# Ruling out fractional charges with products of consecutive integers: one Be–Be σ bond and four empty orbitals of Be₅ as a flat ring with equal angles and spacing 2.00 Å

Be₅, as a flat ring with equal angles and spacing 2.00 Å. It lies in the xz plane. We keep 2 electrons in 6 atom-centred combinations of RHF/6-31G orbitals, and freeze the other 18. They are 1 = sp(Be2→Be3), 2 = sp(Be3→Be2), 3 = py(Be2), 4 = py(Be3), 5 = p(Be2), 6 = p(Be3). Only h_pp and the Coulomb integrals (pp|qq) are kept, with the mean field of the other repulsion integrals included in h.

H = Σ h_pq E_pq + ½ Σ (pq|rs) (E_pq E_rs − δ_qr E_ps), where E_pq = a†_p↑ a_q↑ + a†_p↓ a_q↓. It is defined by these rounded integrals, in millihartree, with h_pq = h_qp and (pq|rs) = (qp|rs) = (rs|pq). Any others are zero.
h11 = −486, h22 = −486, h33 = −466, h44 = −466, h55 = −454, h66 = −454
(11|11) = 488, (11|22) = 333, (11|33) = 382, (11|44) = 257, (11|55) = 379, (11|66) = 251, (22|22) = 488, (22|33) = 257, (22|44) = 382, (22|55) = 251, (22|66) = 379, (33|33) = 390, (33|44) = 216, (33|55) = 349, (33|66) = 204, (44|44) = 390, (44|55) = 204, (44|66) = 349, (55|55) = 403, (55|66) = 201, (66|66) = 403

Proved bounds with decimals are rounded down, and the gaps between bounds come from the printed numbers. Means, estimates and other approximate numbers below are rounded one at a time, so a list of them can miss its exact total in the last digit, and one that shows as zero may just be small. The bounds and gains that are used to compare choices come from unrounded coefficients, so a proof with rounded ones can differ from them. Choices that are combined are tuned again together, so their gains do not simply add.

With no hopping, H depends only on the occupations n_p, which are 0, 1 or 2 and add up to 2:
H = Σ h_pp n_p + ½ Σ (pp|pp) n_p (n_p − 1) + Σ_{p<q} (pp|qq) n_p n_q.
Its lowest value E belongs to the best way of assigning whole electrons to the atoms' orbitals. Finding that is hard in general, and a lower bound that is to stay tight as a real molecule's bonds are pulled apart has to solve a problem of this type. The aim is to prove which assignment is best without listing them all.

## Letting the occupations be any real numbers

Eliminate n6 with the total, and complete the square in each of the others. The weights are all positive, and the constant that is left gives E ≥ −739.7. All the squares vanish when every orbital has the same potential, as in electronegativity equalization, which happens at
n ≈ (0.12, 0.12, 0.47, 0.47, 0.41, 0.41).

## A good assignment

Rounding these so as to keep their total gives the occupations 001100, with the energy −716. Now try moving one electron at a time.
From 001100, the best moves change the energy by 21 for 3 → 1, 0 for 3 → 5, 21 for 4 → 2 and 0 for 4 → 6. None of them lowers it, so E ≤ −716.

## Using that they are integers

Any sum q of occupations, with signs, is an integer, so (q − k)(q − k − 1) ≥ 0 for every integer k. Products of any two of the n_p and 2 − n_p are nonnegative too. We may subtract positive multiples of these from H, so long as its quadratic part stays positive, and complete the squares again. A product can help only if it is negative where the bound is now reached. And if the proof is to be exact, the product must be zero for the best assignment.

So in each round we use the unrounded occupations to evaluate (q − k)(q − k − 1) for every short sum q, with the k that makes it lowest, and every product of two of the n_p and 2 − n_p. Each table below has up to ten of the negative ones, picked to favour those that are short, strongly negative, and zero for our assignment. Rounding their tuned multiples can make the quadratic part negative, so we try five choices of safety margin and number of decimals, and keep the first whose bound rounds up to the highest integer.

## Round 1

With sums of up to four occupations, there are 302 products to choose from.

| product | its value there | gain, if it alone is added (computed) |
| --- | --- | --- |
| n3 (n3 − 1) | −0.25 | 7 |
| n4 (n4 − 1) | −0.25 | 7 |
| n5 (n5 − 1) | −0.24 | 7 |
| n6 (n6 − 1) | −0.24 | 7 |
| (n1 + n3)(n1 + n3 − 1) | −0.24 | 5 |
| (n1 + n4)(n1 + n4 − 1) | −0.24 | 3 |
| (n1 + n5)(n1 + n5 − 1) | −0.25 | 7 |
| (n1 + n6)(n1 + n6 − 1) | −0.25 | 4 |
| (n2 + n5)(n2 + n5 − 1) | −0.25 | 4 |
| (n2 + n6)(n2 + n6 − 1) | −0.25 | 7 |

Each of these is zero for 001100.

Tuning all the multiples together, and leaving out those that add little, subtract
24 n3 (n3 − 1) + 12.3 n6 (n6 − 1) + 10.3(n1 + n3)(n1 + n3 − 1) + 8(n1 + n6)(n1 + n6 − 1) + 7(n2 + n5)(n2 + n5 − 1) + 23.2(n2 + n6)(n2 + n6 − 1)
Completing the squares exactly then gives E ≥ −718.8.

## Round 2

With the best multiples the quadratic part becomes flat in some directions, so the bound is now reached on a whole line or plane, and what matters is a product's mean over a distribution there. The distribution that the products so far can't rule out has means and variances of about
(0.15, 0.14, 0.39, 0.48, 0.45, 0.39) and (0.00, 0.00, 0.24, 0.26, 0.22, 0.24).

| product | its mean there | gain, if it alone is added (computed) |
| --- | --- | --- |
| n1 (n1 − 1) | −0.13 | 0 |
| n2 (n2 − 1) | −0.12 | 0 |
| (n1 + n2)(n1 + n2 − 1) | −0.20 | 0 |
| (n3 + n5)(n3 + n5 − 1) | −0.13 | 0 |
| (n4 + n6)(n4 + n6 − 1) | −0.12 | 0 |
| (n1 − n3 − n5 + 1)(n1 − n3 − n5) | −0.21 | 0 |
| (n1 − n4 − n6 + 1)(n1 − n4 − n6) | −0.20 | 1 |
| (n2 − n3 − n5 + 1)(n2 − n3 − n5) | −0.20 | 0 |
| (n2 − n4 − n6 + 1)(n2 − n4 − n6) | −0.19 | 0 |
| (n2 − n5 − n6 + 1)(n2 − n5 − n6) | −0.19 | 0 |

Each of these is zero for 001100.

Tuning all the multiples together, and leaving out those that add little, subtract in all
22.4 n3 (n3 − 1) + 23.6 n6 (n6 − 1) + 12.3(n1 + n3)(n1 + n3 − 1) + 6.5(n2 + n5)(n2 + n5 − 1) + 18.5(n2 + n6)(n2 + n6 − 1) + 2.2 n1 (n1 − 1) + 12.5(n1 − n4 − n6 + 1)(n1 − n4 − n6) + 2.5(n2 − n5 − n6 + 1)(n2 − n5 − n6)
Completing the squares exactly then gives E ≥ −717.1.

## Round 3

With the best multiples the quadratic part becomes flat in some directions, so the bound is now reached on a whole line or plane, and what matters is a product's mean over a distribution there. The distribution that the products so far can't rule out has means and variances of about
(0.01, 0.01, 0.61, 0.81, 0.39, 0.18) and (0.01, 0.01, 0.24, 0.11, 0.17, 0.15).

| product | its mean there | gain, if it alone is added (computed) |
| --- | --- | --- |
| n4 (n4 − 1) | −0.05 | 0 |
| n5 (n5 − 1) | −0.07 | 0 |
| (n1 + n5)(n1 + n5 − 1) | −0.06 | 0 |
| (n1 + n6)(n1 + n6 − 1) | −0.07 | 0 |
| (n1 − n4 + 1)(n1 − n4) | −0.11 | 0 |
| (n2 + n3)(n2 + n3 − 1) | −0.07 | 0 |
| (n2 − n5 + 1)(n2 − n5) | −0.12 | 0 |
| (n1 + n2 − n4 + 1)(n1 + n2 − n4) | −0.11 | 0 |
| (n1 + n2 − n5 + 1)(n1 + n2 − n5) | −0.11 | 0 |
| (n1 + n5 − n2)(n1 + n5 − n2 − 1) | −0.11 | 0 |

Each of these is zero for 001100.

Tuning all the multiples together, and leaving out those that add little, subtract in all
17 n3 (n3 − 1) + 20 n6 (n6 − 1) + 7(n2 + n5)(n2 + n5 − 1) + 7(n2 + n6)(n2 + n6 − 1) + 4 n1 (n1 − 1) + 9(n1 − n4 − n6 + 1)(n1 − n4 − n6) + 4(n2 − n5 − n6 + 1)(n2 − n5 − n6) + 15 n4 (n4 − 1) + 18 n5 (n5 − 1)
Completing the squares exactly then gives E ≥ −716.8.

## Result

Every assignment has an integer energy, so the bound can be rounded up. That proves that E = −716 exactly for this Hamiltonian, and that no assignment is better than 001100. Letting the occupations be any real numbers made the first bound too low by about 24 millihartree.

# The same method for one Be–Be σ bond and four empty orbitals of Be₅ as a flat ring with equal angles and spacing 2.20 Å

Be₅, as a flat ring with equal angles and spacing 2.20 Å. It lies in the xz plane. We keep 2 electrons in 6 atom-centred combinations of RHF/6-31G orbitals, and freeze the other 18. They are 1 = sp(Be2→Be3), 2 = sp(Be3→Be2), 3 = py(Be2), 4 = py(Be3), 5 = p(Be2), 6 = p(Be3). Only h_pp and the Coulomb integrals (pp|qq) are kept, with the mean field of the other repulsion integrals included in h.

H = Σ h_pq E_pq + ½ Σ (pq|rs) (E_pq E_rs − δ_qr E_ps), where E_pq = a†_p↑ a_q↑ + a†_p↓ a_q↓. It is defined by these rounded integrals, in millihartree, with h_pq = h_qp and (pq|rs) = (qp|rs) = (rs|pq). Any others are zero.
h11 = −504, h22 = −504, h33 = −456, h44 = −456, h55 = −444, h66 = −444
(11|11) = 474, (11|22) = 313, (11|33) = 372, (11|44) = 243, (11|55) = 371, (11|66) = 239, (22|22) = 474, (22|33) = 243, (22|44) = 372, (22|55) = 239, (22|66) = 371, (33|33) = 384, (33|44) = 203, (33|55) = 345, (33|66) = 194, (44|44) = 384, (44|55) = 194, (44|66) = 345, (55|55) = 397, (55|66) = 193, (66|66) = 397

With no hopping, H depends only on the occupations n_p, which are 0, 1 or 2 and add up to 2:
H = Σ h_pp n_p + ½ Σ (pp|pp) n_p (n_p − 1) + Σ_{p<q} (pp|qq) n_p n_q.
Its lowest value E belongs to the best way of assigning whole electrons to the atoms' orbitals.

## Letting the occupations be any real numbers

Eliminate n6 with the total, and complete the square in each of the others. The weights are all positive, and the constant that is left gives E ≥ −744.6. All the squares vanish when every orbital has the same potential, as in electronegativity equalization, which happens at
n ≈ (0.37, 0.37, 0.36, 0.36, 0.27, 0.27).

## A good assignment

Rounding these so as to keep their total gives the occupations 110000, with the energy −695. Now try moving one electron at a time.
From 110000, the best moves change the energy by −22 for 1 → 3, −14 for 1 → 5, −22 for 2 → 4 and −14 for 2 → 6. Take 1 → 3.
From 011000, the best moves change the energy by 8 for 2 → 4, 11 for 2 → 6, 22 for 3 → 1 and 8 for 3 → 5. None of them lowers it, so E ≤ −717.

## Round 1

With sums of up to four occupations, there are 302 products to choose from.

| product | its value there | gain, if it alone is added (computed) |
| --- | --- | --- |
| n1 (n1 − 1) | −0.23 | 6 |
| n2 (n2 − 1) | −0.23 | 6 |
| n3 (n3 − 1) | −0.23 | 4 |
| n4 (n4 − 1) | −0.23 | 4 |
| n5 (n5 − 1) | −0.20 | 3 |
| n6 (n6 − 1) | −0.20 | 3 |
| (n3 + n5)(n3 + n5 − 1) | −0.23 | 6 |
| (n3 + n6)(n3 + n6 − 1) | −0.23 | 2 |
| (n4 + n5)(n4 + n5 − 1) | −0.23 | 2 |
| (n5 + n6)(n5 + n6 − 1) | −0.25 | 5 |

Each of these is zero for 011000.

Tuning all the multiples together, and leaving out those that add little, subtract
26 n2 (n2 − 1) + 16 n3 (n3 − 1) + 16 n4 (n4 − 1) + 22 n5 (n5 − 1) + 23 n6 (n6 − 1) + 25(n3 + n5)(n3 + n5 − 1)
Completing the squares exactly then gives E ≥ −718.2.

## Round 2

With the best multiples the quadratic part becomes flat in some directions, so the bound is now reached on a whole line or plane, and what matters is a product's mean over a distribution there. The distribution that the products so far can't rule out has means and variances of about
(0.42, 0.33, 0.61, 0.65, 0.00, 0.00) and (0.22, 0.22, 0.24, 0.23, 0.00, 0.00).

| product | its mean there | gain, if it alone is added (computed) |
| --- | --- | --- |
| (n1 + n2)(n1 + n2 − 1) | −0.19 | 1 |
| (n1 − n4 + 1)(n1 − n4) | −0.18 | 0 |
| (n2 − n3 + 1)(n2 − n3) | −0.20 | 1 |
| (n3 + n4 − 1)(n3 + n4 − 2) | −0.19 | 1 |
| (n1 + n2 + n5)(n1 + n2 + n5 − 1) | −0.19 | 1 |
| (n1 + n2 + n6)(n1 + n2 + n6 − 1) | −0.19 | 1 |
| (n2 + n5 − n3 + 1)(n2 + n5 − n3) | −0.20 | 0 |
| (n2 + n6 − n3 + 1)(n2 + n6 − n3) | −0.20 | 1 |
| (n3 + n4 + n5 − 1)(n3 + n4 + n5 − 2) | −0.19 | 1 |
| (n3 + n4 + n6 − 1)(n3 + n4 + n6 − 2) | −0.19 | 1 |

Each of these is zero for 011000.

Tuning all the multiples together, and leaving out those that add little, subtract in all
26 n2 (n2 − 1) + 16 n3 (n3 − 1) + 16 n4 (n4 − 1) + 21 n5 (n5 − 1) + 21 n6 (n6 − 1) + 24(n3 + n5)(n3 + n5 − 1) + 7(n1 + n2)(n1 + n2 − 1)
Completing the squares exactly then gives E ≥ −717.5.

## Result

Every assignment has an integer energy, so the bound can be rounded up. That proves that E = −717 exactly for this Hamiltonian, and that no assignment is better than 011000. Letting the occupations be any real numbers made the first bound too low by about 28 millihartree.

# The same method for one C=O bond and three lone pairs of the singlet O[C]F with its O–C–F angle at 75°

The singlet CHFO (SMILES O[C]F), with its O–C–F angle set to 75°. Bond lengths in Å: O–C 1.26. We keep 10 electrons in 7 atom-centred combinations of RHF/6-31G* orbitals, and freeze the other 14. They are 1 = s(F), 2 = sp(O→C), 3 = sp(C→O), 4 = sp(O), 5 = p(O), 6 = p(C), 7 = sp(C). Only h_pp and the Coulomb integrals (pp|qq) are kept, with the mean field of the other repulsion integrals included in h.

H = Σ h_pq E_pq + ½ Σ (pq|rs) (E_pq E_rs − δ_qr E_ps), where E_pq = a†_p↑ a_q↑ + a†_p↓ a_q↓. It is defined by these rounded integrals, in units of 5 millihartree, with h_pq = h_qp and (pq|rs) = (qp|rs) = (rs|pq). Any others are zero.
h11 = −926, h22 = −1201, h33 = −911, h44 = −1063, h55 = −1060, h66 = −821, h77 = −778
(11|11) = 197, (11|22) = 65, (11|33) = 66, (11|44) = 55, (11|55) = 61, (11|66) = 67, (11|77) = 54, (22|22) = 218, (22|33) = 118, (22|44) = 151, (22|55) = 160, (22|66) = 86, (22|77) = 73, (33|33) = 159, (33|44) = 85, (33|55) = 91, (33|66) = 124, (33|77) = 111, (44|44) = 176, (44|55) = 144, (44|66) = 67, (44|77) = 58, (55|55) = 160, (55|66) = 73, (55|77) = 61, (66|66) = 125, (66|77) = 114, (77|77) = 132

With no hopping, H depends only on the occupations n_p, which are 0, 1 or 2 and add up to 10:
H = Σ h_pp n_p + ½ Σ (pp|pp) n_p (n_p − 1) + Σ_{p<q} (pp|qq) n_p n_q.
Its lowest value E belongs to the best way of assigning whole electrons to the atoms' orbitals.

## Letting the occupations be any real numbers

Eliminate n7 with the total, and complete the square in each of the others. The weights are all positive, and the constant that is left gives E ≥ −5733.43. All the squares vanish when every orbital has the same potential, as in electronegativity equalization, which happens at
n ≈ (2.73, 2.06, −0.07, 2.07, 0.93, −0.35, 2.65).

## A good assignment

Rounding these so as to keep their total gives the occupations 2202202, with the energy −5645. Now try moving one electron at a time.
From 2202202, the best moves change the energy by −8 for 2 → 6, −3 for 4 → 6, −12 for 5 → 3 and −32 for 5 → 6. Take 5 → 6.
From 2202112, the best moves change the energy by 24 for 2 → 5, 29 for 4 → 5, 20 for 6 → 3 and 32 for 6 → 5. None of them lowers it, so E ≤ −5677.

## Round 1

With sums of up to four occupations, there are 560 products to choose from.

| product | its value there | for 2202112 | gain, if it alone is added (computed) |
| --- | --- | --- | --- |
| (n1 − 2)(n1 − 3) | −0.20 | 0 | 6.5 |
| (n7 − 2)(n7 − 3) | −0.23 | 0 | 1.8 |
| n1 (2 − n1) | −1.98 | 0 | 45.0 |
| n6 (n6 + 1) | −0.23 | 2 | 0.8 |
| n7 (2 − n1) | −1.92 | 0 | 45.0 |
| (n1 + n3 − 2)(n1 + n3 − 3) | −0.23 | 0 | 1.4 |
| (n1 + n5 − 3)(n1 + n5 − 4) | −0.23 | 0 | 1.5 |
| (n1 + n6 − 2)(n1 + n6 − 3) | −0.23 | 0 | 1.0 |
| (n3 + n7 − 2)(n3 + n7 − 3) | −0.24 | 0 | 1.2 |
| (n5 + n7 − 3)(n5 + n7 − 4) | −0.24 | 0 | 1.2 |

Tuning all the multiples together, and leaving out those that add little, subtract
11(n7 − 2)(n7 − 3) + 62 n1 (2 − n1) + 4(n1 + n5 − 3)(n1 + n5 − 4)
Completing the squares exactly then gives E ≥ −5685.71.

## Round 2

With the best multiples, the squares now vanish at n ≈ (2.00, 2.10, −0.19, 2.19, 1.00, −0.10, 3.00).

| product | its value there | gain, if it alone is added (computed) |
| --- | --- | --- |
| (2 − n3)(2 − n7) | −2.19 | 2.3 |
| (n2 − 2)(n2 − 3) | −0.09 | 0.4 |
| (n4 − 2)(n4 − 3) | −0.15 | 1.2 |
| n3 (n3 + 1) | −0.16 | 0.6 |
| n7 (2 − n7) | −3.00 | 2.3 |
| (n1 + n3 − 1)(n1 + n3 − 2) | −0.16 | 0.6 |
| (n2 + n4 − 4)(n2 + n4 − 5) | −0.21 | 1.3 |
| (n2 − n3 − 2)(n2 − n3 − 3) | −0.21 | 0.7 |
| (n3 + n5)(n3 + n5 − 1) | −0.16 | 0.4 |
| (n3 − n4 + 3)(n3 − n4 + 2) | −0.24 | 1.5 |

Each of these is zero for 2202112.

Tuning all the multiples together, and leaving out those that add little, subtract in all
61 n1 (2 − n1) + 8(n1 + n5 − 3)(n1 + n5 − 4) + 13(n4 − 2)(n4 − 3) + 8 n3 (n3 + 1) + 9 n7 (2 − n7)
Completing the squares exactly then gives E ≥ −5680.87.

## Round 3

With the best multiples the quadratic part becomes flat in some directions, so the bound is now reached on a whole line or plane, and what matters is a product's mean over a distribution there. The distribution that the products so far can't rule out has means and variances of about
(2.00, 2.08, 0.00, 2.05, 1.10, 0.77, 2.00) and (0.00, 0.01, 0.00, 0.04, 0.08, 0.01, 0.00).

| product | its mean there | gain, if it alone is added (computed) |
| --- | --- | --- |
| (n2 − 2)(n2 − 3) | −0.07 | 0.1 |
| n6 (n6 − 1) | −0.17 | 0.5 |
| (n1 + n6 − 2)(n1 + n6 − 3) | −0.17 | 0.6 |
| (n1 − n6 − 1)(n1 − n6 − 2) | −0.17 | 0.4 |
| (n2 − n6 − 1)(n2 − n6 − 2) | −0.21 | 1.0 |
| (n3 + n6)(n3 + n6 − 1) | −0.18 | 1.9 |
| (n3 − n6 + 1)(n3 − n6) | −0.16 | 0.1 |
| (n4 − n6 − 1)(n4 − n6 − 2) | −0.18 | 0.5 |
| (n6 + n7 − 2)(n6 + n7 − 3) | −0.17 | 0.7 |
| (n6 − n7 + 2)(n6 − n7 + 1) | −0.17 | 0.3 |

Each of these is zero for 2202112.

Tuning all the multiples together, and leaving out those that add little, subtract in all
57 n1 (2 − n1) + 6(n1 + n5 − 3)(n1 + n5 − 4) + 11(n4 − 2)(n4 − 3) + 9 n3 (n3 + 1) + 5 n7 (2 − n7) + 12(n3 + n6)(n3 + n6 − 1) + 5(n6 + n7 − 2)(n6 + n7 − 3)
Completing the squares exactly then gives E ≥ −5678.19.

## Round 4

With the best multiples the quadratic part becomes flat in some directions, so the bound is now reached on a whole line or plane, and what matters is a product's mean over a distribution there. The distribution that the products so far can't rule out has means and variances of about
(2.00, 2.04, −0.05, 2.01, 1.09, 0.93, 1.97) and (0.00, 0.01, 0.04, 0.01, 0.06, 0.28, 0.05).

| product | its mean there | gain, if it alone is added (computed) |
| --- | --- | --- |
| n3 n6 | −0.15 | 1.0 |
| (n2 + n5 − 3)(n2 + n5 − 4) | −0.09 | 0.3 |
| (n3 − n5 + 2)(n3 − n5 + 1) | −0.12 | 0.1 |
| (n4 + n5 − 3)(n4 + n5 − 4) | −0.08 | 0.3 |
| (n5 − n7 + 1)(n5 − n7) | −0.10 | 0.2 |
| (n1 + n3 − n5)(n1 + n3 − n5 − 1) | −0.12 | 0.1 |
| (n2 + n4 + n5 − 5)(n2 + n4 + n5 − 6) | −0.12 | 1.0 |
| (n2 + n5 − n3 − 3)(n2 + n5 − n3 − 4) | −0.14 | 0.1 |
| (n2 + n5 − n7 − 1)(n2 + n5 − n7 − 2) | −0.13 | 0.4 |
| (n3 + n6 + n7 − 2)(n3 + n6 + n7 − 3) | −0.12 | 1.0 |

Each of these is zero for 2202112.

Tuning all the multiples together, and leaving out those that add little, subtract in all
52 n1 (2 − n1) + 6(n4 − 2)(n4 − 3) + 9 n7 (2 − n7) + 33(n6 + n7 − 2)(n6 + n7 − 3) + 36 n3 n6 + 4(n4 + n5 − 3)(n4 + n5 − 4)
Completing the squares exactly then gives E ≥ −5677.20.

## Result

Every assignment has an integer energy, so the bound can be rounded up. That proves that E = −5677 exactly for this Hamiltonian, and that no assignment is better than 2202112. Letting the occupations be any real numbers made the first bound too low by about 282 millihartree.

# The same method for one C=O bond and three lone pairs of the singlet O[C]F with its O–C–F angle at 135°

The singlet CHFO (SMILES O[C]F), with its O–C–F angle set to 135°. Bond lengths in Å: O–C 1.26. We keep 10 electrons in 7 atom-centred combinations of RHF/6-31G* orbitals, and freeze the other 14. They are 1 = sp(F), 2 = sp(O→C), 3 = sp(C→O), 4 = sp(O), 5 = p(O), 6 = p(C), 7 = sp(C). Only h_pp and the Coulomb integrals (pp|qq) are kept, with the mean field of the other repulsion integrals included in h.

H = Σ h_pq E_pq + ½ Σ (pq|rs) (E_pq E_rs − δ_qr E_ps), where E_pq = a†_p↑ a_q↑ + a†_p↓ a_q↓. It is defined by these rounded integrals, in units of 5 millihartree, with h_pq = h_qp and (pq|rs) = (qp|rs) = (rs|pq). Any others are zero.
h11 = −829, h22 = −1178, h33 = −906, h44 = −1063, h55 = −1041, h66 = −815, h77 = −786
(11|11) = 202, (11|22) = 45, (11|33) = 61, (11|44) = 37, (11|55) = 40, (11|66) = 69, (11|77) = 57, (22|22) = 220, (22|33) = 119, (22|44) = 146, (22|55) = 162, (22|66) = 86, (22|77) = 77, (33|33) = 160, (33|44) = 84, (33|55) = 92, (33|66) = 123, (33|77) = 109, (44|44) = 177, (44|55) = 146, (44|66) = 66, (44|77) = 63, (55|55) = 161, (55|66) = 72, (55|77) = 65, (66|66) = 124, (66|77) = 111, (77|77) = 134

With no hopping, H depends only on the occupations n_p, which are 0, 1 or 2 and add up to 10:
H = Σ h_pp n_p + ½ Σ (pp|pp) n_p (n_p − 1) + Σ_{p<q} (pp|qq) n_p n_q.
Its lowest value E belongs to the best way of assigning whole electrons to the atoms' orbitals.

## Letting the occupations be any real numbers

Eliminate n7 with the total, and complete the square in each of the others. The weights are all positive, and the constant that is left gives E ≥ −5628.79. All the squares vanish when every orbital has the same potential, as in electronegativity equalization, which happens at
n ≈ (2.62, 2.15, 0.16, 2.71, 0.40, 0.14, 1.82).

## A good assignment

Rounding these so as to keep their total gives the occupations 2212102, with the energy −5562. Now try moving one electron at a time.
From 2212102, the best moves change the energy by 17 for 2 → 5, 14 for 3 → 5, −11 for 3 → 6 and 17 for 7 → 6. Take 3 → 6.
From 2202112, the best moves change the energy by 11 for 6 → 3, 25 for 6 → 5, 28 for 7 → 3 and 16 for 7 → 6. None of them lowers it, so E ≤ −5573.

## Round 1

With sums of up to four occupations, there are 560 products to choose from.

| product | its value there | gain, if it alone is added (computed) |
| --- | --- | --- |
| (n1 − 2)(n1 − 3) | −0.24 | 13.1 |
| (n2 − 2)(n2 − 3) | −0.13 | 0.6 |
| (n4 − 2)(n4 − 3) | −0.21 | 1.9 |
| (n7 − 1)(n7 − 2) | −0.15 | 0.6 |
| n1 (2 − n4) | −1.86 | 11.3 |
| n3 (n3 − 1) | −0.13 | 0.4 |
| n4 (2 − n4) | −1.93 | 11.3 |
| n5 (n5 − 1) | −0.24 | 1.9 |
| (n2 + n5 − 2)(n2 + n5 − 3) | −0.25 | 3.6 |
| (n4 + n7 − 4)(n4 + n7 − 5) | −0.25 | 2.5 |

Each of these is zero for 2202112.

Tuning all the multiples together, and leaving out those that add little, subtract
64(n1 − 2)(n1 − 3) + 15 n4 (2 − n4)
Completing the squares exactly then gives E ≥ −5605.51.

## Round 2

With the best multiples, the squares now vanish at n ≈ (3.00, 2.15, 0.26, 2.00, 0.99, −0.31, 1.91).

| product | its value there | for 2202112 | gain, if it alone is added (computed) |
| --- | --- | --- | --- |
| (2 − n1)(2 − n6) | −2.31 | 0 | 24.6 |
| (n2 − 2)(n2 − 3) | −0.13 | 0 | 0.6 |
| n1 (2 − n1) | −3.00 | 0 | 24.6 |
| n3 (n3 − 1) | −0.19 | 0 | 1.1 |
| n6 (n6 + 1) | −0.21 | 2 | 0.8 |
| (n1 + n6 − 2)(n1 + n6 − 3) | −0.21 | 0 | 0.8 |
| (n2 + n3 − 2)(n2 + n3 − 3) | −0.24 | 0 | 2.4 |
| (n3 + n4 − 2)(n3 + n4 − 3) | −0.19 | 0 | 1.1 |
| (n3 + n5 − 1)(n3 + n5 − 2) | −0.19 | 0 | 0.5 |
| (n3 − n7 + 2)(n3 − n7 + 1) | −0.23 | 0 | 1.1 |

Tuning all the multiples together, and leaving out those that add little, subtract in all
19 n4 (2 − n4) + 9(n2 − 2)(n2 − 3) + 58 n1 (2 − n1) + 5(n3 + n5 − 1)(n3 + n5 − 2)
Completing the squares exactly then gives E ≥ −5579.83.

## Round 3

With the best multiples the quadratic part becomes flat in some directions, so the bound is now reached on a whole line or plane, and what matters is a product's mean over a distribution there. The distribution that the products so far can't rule out has means and variances of about
(2.00, 2.03, −0.06, 2.00, 1.28, 0.85, 1.89) and (0.00, 0.03, 0.04, 0.00, 0.05, 0.03, 0.00).

| product | its mean there | gain, if it alone is added (computed) |
| --- | --- | --- |
| (n5 − 1)(n5 − 2) | −0.15 | 1.3 |
| (n7 − 1)(n7 − 2) | −0.10 | 0.2 |
| n6 (n6 − 1) | −0.09 | 0.1 |
| (n1 + n5 − 3)(n1 + n5 − 4) | −0.15 | 1.2 |
| (n2 + n5 − 3)(n2 + n5 − 4) | −0.22 | 4.8 |
| (n3 + n6)(n3 + n6 − 1) | −0.17 | 0.7 |
| (n3 − n5 + 2)(n3 − n5 + 1) | −0.23 | 1.1 |
| (n4 + n5 − 3)(n4 + n5 − 4) | −0.18 | 1.9 |
| (n5 − n7 + 1)(n5 − n7) | −0.19 | 0.7 |
| (n6 + n7 − 2)(n6 + n7 − 3) | −0.16 | 1.0 |

Each of these is zero for 2202112.

Tuning all the multiples together, and leaving out those that add little, subtract in all
29 n4 (2 − n4) + 12(n2 − 2)(n2 − 3) + 57 n1 (2 − n1) + 2(n7 − 1)(n7 − 2) + 27(n2 + n5 − 3)(n2 + n5 − 4) + 10(n4 + n5 − 3)(n4 + n5 − 4) + 8(n6 + n7 − 2)(n6 + n7 − 3)
Completing the squares exactly then gives E ≥ −5573.11.

## Result

Every assignment has an integer energy, so the bound can be rounded up. That proves that E = −5573 exactly for this Hamiltonian, and that no assignment is better than 2202112. Letting the occupations be any real numbers made the first bound too low by about 279 millihartree.